The scattering parameter of the Gaussian potential in the d wave, bounded by its Born series

In the continuum in three dimensions, H = −∇² + g v(r) (ħ = 1, mass ½), with v(r) = e^(−r²). At zero energy and ℓ = 2 the radial function R approaches r² − a/r³. How tightly do N Born terms confine a at g = 80 and g = −24, and what changes with ℓ = 3?

Bounds are rounded outwards (lower ones down, upper ones up), as is the limit on the eigenvalues x, but coefficients in formulas go to the nearest. Percentages, except shares of μ, come from the printed numbers.

In the Born series a = m₀g − m₁g² + m₂g³ − …, each order inserts v and the zero-energy Green function min(r, s)²/(5 max(r, s)³) once more. Piecewise Taylor polynomials enclose these nested integrals in 0.4 s:

m₀ = ∫ r⁶ v dr/5 = 3√π/16 ≈ 0.3323351
m₁ ≈ 0.005874910, m₂ ≈ 0.0001727899, m₃ ≈ 5.866389×10⁻⁶, m₄ ≈ 2.098850×10⁻⁷, m₅ ≈ 7.671567×10⁻⁹, m₆ ≈ 2.830126×10⁻¹⁰

These are moments of a positive measure μ on the eigenvalues x of the Birman–Schwinger kernel K = √v (−∇²)⁻¹ √v, and a = ∫ g dμ/(1 + gx). Here Tr K = 0.1 and Tr K³ ≈ 0.000057981, which exceeds each x³, so 0 < x < 1/25. For g > −25, Jensen's inequality for dμ shows that 0.332335g/(1 + 0.0176777g) is below a for repulsion and above it for attraction. For x dμ it gives a ≤ 0.332335g − 0.00587491g²/(1 + 0.0294115g). For (1 − 25x)dμ, whose mean is (m₁ − 25m₂)/(m₀ − 25m₁) ≈ 0.00838532, it gives a ≥ 0.234653g/(1 + 0.00838532g) + 0.0976816g/(1 + g/25). With m₀m₂ − m₁² ≈ 0.000022910, m₀m₃ − m₁m₂ ≈ 9.3448×10⁻⁷ and m₁m₃ − m₂² ≈ 4.6081×10⁻⁹, the two-point Gauss rule sharpens the first formula to (0.332335g + 0.00768103g²)/(1 + 0.0407900g + 0.000201145g²). Decimals are shown rounded, while these formulas, the Born sums and the bounds use unrounded ones. The tables use such rules for N moments, fixing nodes at the ends of the range as needed (Radau, Lobatto), and gaps are relative to a as found by direct integration.

At g = 80 the series diverges, its radius being below m₀/m₁ ≈ 56.57:
N | Born sum | lower | upper | gap
1 | 26.59 | 6.3 | 26.6 | 145%
2 | −11.01 | 11.0 | 17.7 | 48%
3 | 77.46 | 13.09 | 15.4 | 17%
4 | −162.8 | 13.64 | 14.40 | 5.4%
5 | 524.9 | 13.82 | 14.08 | 1.9%
6 | −1486 | 13.952 | 14.028 | 0.54%
7 | 4449 | 13.959 | 13.9763 | 0.12%
Direct integration (uncertified) gives 13.9718, so the upper bound has 56% of the slack at N = 4.

At g = −24 the sector has no bound state, since 24 < 25:
N | Born sum | lower | upper | gap
1 | −7.976 | −200 | −7.9 | 624%
2 | −11.36 | −92.6 | −13.8 | 256%
3 | −13.75 | −65.7 | −19.4 | 150%
4 | −15.69 | −56.6 | −25.9 | 99.7%
5 | −17.37 | −49.4 | −29.4 | 65%
6 | −18.83 | −41.5 | −30.59 | 35%
7 | −20.13 | −33.9 | −30.778 | 10%
Direct integration (uncertified) gives −30.805, so the four-term sum misses by 49% and the Gauss rule by 16%.

With ℓ = 3, R approaches r³ − a/r⁴:
m₀ = ∫ r⁸ v dr/7 = 15√π/32 ≈ 0.8308377
m₁ ≈ 0.005245455, m₂ ≈ 0.00007214846, m₃ ≈ 1.264474×10⁻⁶
Now Tr K = 1/14 ≈ 0.071429 and Tr K² ≈ 0.00070285, so 0 < x < 1/37. For g > −37, 0.748844g/(1 + 0.00404545g) + 0.0819937g/(1 + g/37) ≤ a ≤ 0.830838g − 0.00524546g²/(1 + 0.0137545g). At g = 80 that is 47.3 ≤ a ≤ 50.5, around the integrated 49.02, a gap of 6.5% instead of 17%. The Gauss rule (0.830838g + 0.0119745g²)/(1 + 0.0207260g + 0.0000440146g²) gives a ≥ 48.67. Numerically, the largest x is 1/47.11 instead of 1/26.90, and its share of μ 13% instead of 32%.